Width of the third band of the optical superlattice −1.5 cos 6x − cos 10x

An atom on the infinite line has H = −d²/dx² + V with V = −1.5 cos 6x − cos 10x, of period π, in recoil units. Bound the width of band 3, counting the lowest as 1.

Bounds are rounded outwards (lower ones down, upper ones up). Percentages, and bounds on the width for this V, come from the printed numbers.

V is even, so by Floquet theory gap n lies between the levels aₙ and bₙ that grow out of cos nx and sin nx. Band 3 runs from max(a₂, b₂) to min(a₃, b₃), and bounding all four as below shows that these are b₂ and a₃. Adding the amplitudes gives V ≥ v = −2.5.

b₂ is the lowest level among sin 2x, sin 4x, sin 6x, …, where
V sin 2x = 0.75 sin 4x − 0.25 sin 8x − 0.5 sin 12x
V sin 4x = 0.75 sin 2x + 0.5 sin 6x − 0.75 sin 10x − 0.5 sin 14x
V sin 6x = 0.5 sin 4x − 0.75 sin 12x − 0.5 sin 16x
Twice the mean of f(H − E)g, for f and g up to sin 6x, is the matrix

  [4 − E, 0.75, 0]
  [0.75, 16 − E, 0.5]
  [0, 0.5, 36 − E]

At E = 3.954 its pivots in Gaussian elimination (exact in sign) are 0.0460, −0.182 and 33.4. As one is negative, min–max gives b₂ < 3.954. On the omitted waves H − E ≥ q² + v − E, where q ≥ 8 is the wave number. So the Schur complement is at least the matrix minus Σ uuᵀ/(q² + v − E), with u each wave's column of couplings. For the lower bound take E = 3.95:

omitted | u | denominator
sin 8x | (−0.25, 0, 0) | 64 − 2.5 − 3.95 = 57.55
sin 10x | (0, −0.75, 0) | 100 − 2.5 − 3.95 = 93.55
sin 12x | (−0.5, 0, −0.75) | 144 − 2.5 − 3.95 = 137.55
sin 14x | (0, −0.5, 0) | 196 − 2.5 − 3.95 = 189.55
sin 16x | (0, 0, −0.5) | 256 − 2.5 − 3.95 = 249.55

The entries that change are
(1, 1): 0.05 − 0.0625/57.55 − 0.25/137.55 ≈ 0.0470965
(1, 3): 0 − 0.375/137.55 ≈ −0.0027263
(2, 2): 12.05 − 0.5625/93.55 − 0.25/189.55 ≈ 12.0426683
(3, 3): 32.05 − 0.5625/137.55 − 0.25/249.55 ≈ 32.0449088

The pivots become 0.0471, 0.0991 and 29.1. As none is negative, b₂ ≥ 3.95.

a₃ is the second level among cos x, cos 3x, cos 5x, …, where
V cos x = −0.75 cos 5x − 0.75 cos 7x − 0.5 cos 9x − 0.5 cos 11x
V cos 3x = −0.75 cos 3x − 0.5 cos 7x − 0.75 cos 9x − 0.5 cos 13x
V cos 5x = −0.75 cos x − 0.5 cos 5x − 0.75 cos 11x − 0.5 cos 15x
Up to cos 5x the matrix is

  [1 − E, 0, −0.75]
  [0, 8.25 − E, 0]
  [−0.75, 0, 24.5 − E]

At E = 8.251 its pivots are −7.25, −0.00100 and 16.3. As two are negative, a₃ < 8.251. For the lower bound take E = 8.233:

omitted | u | denominator
cos 7x | (−0.75, −0.5, 0) | 49 − 2.5 − 8.233 = 38.267
cos 9x | (−0.5, −0.75, 0) | 81 − 2.5 − 8.233 = 70.267
cos 11x | (−0.5, 0, −0.75) | 121 − 2.5 − 8.233 = 110.267
cos 13x | (0, −0.5, 0) | 169 − 2.5 − 8.233 = 158.267
cos 15x | (0, 0, −0.5) | 225 − 2.5 − 8.233 = 214.267

The entries that change are
(1, 1): −7.233 − 0.5625/38.267 − 0.25/70.267 − 0.25/110.267 ≈ −7.253524
(1, 2): 0 − 0.375/38.267 − 0.375/70.267 ≈ −0.015136
(1, 3): −0.75 − 0.375/110.267 ≈ −0.753401
(2, 2): 0.017 − 0.25/38.267 − 0.5625/70.267 − 0.25/158.267 ≈ 0.000882
(3, 3): 16.267 − 0.5625/110.267 − 0.25/214.267 ≈ 16.260732

The pivots become −7.25, 0.000914 and 16.3. As only one is negative, a₃ ≥ 8.233.

So 4.279 ≤ a₃ − b₂ ≤ 4.301. With other numbers of waves in each sector:

waves | b₂ | a₃ | uncertainty/width | time
2 | [3.9503, 3.9534] | [8.233, 8.251] | 0.49% | 3 ms
3 | [3.9503, 3.9533] | [8.233, 8.251] | 0.49% | 2 ms
4 | [3.9503, 3.9523] | [8.2342, 8.2439] | 0.27% | 2 ms
5 | [3.9503, 3.9523] | [8.2345, 8.2362] | 0.086% | 2 ms
6 | [3.9504293, 3.9504336] | [8.2345, 8.2362] | 0.040% | 2 ms
7 | [3.95042937, 3.95042946] | [8.23455195, 8.23455253] | 1.6×10⁻⁵% | 3 ms

The width therefore lies in [4.28412249, 4.28412316], about 86% of the free value 9 − 4.

A band's Wannier function is centred on x = 0 if its two edges have the same parity, and on π/2 otherwise (Kohn, Zak). Certified with up to 24 waves, and rounded outwards:

band | bottom | top | centre
1 | a₀ ≥ −0.0363 | a₁ ≤ 0.9590 | 0
2 | b₁ ≥ 0.9603 | a₂ ≤ 3.9256 | π/2
3 | b₂ ≥ 3.9504 | a₃ ≤ 8.2346 | π/2

Changing one amplitude:

amplitude of cos 10x | width of band 3
1 | [4.28, 4.29]
0 | [4.29, 4.30]
−0.5 | [4.29, 4.30]
−1 | [4.28, 4.29]
−2 | [4.26, 4.27]
−3 | [4.24, 4.25]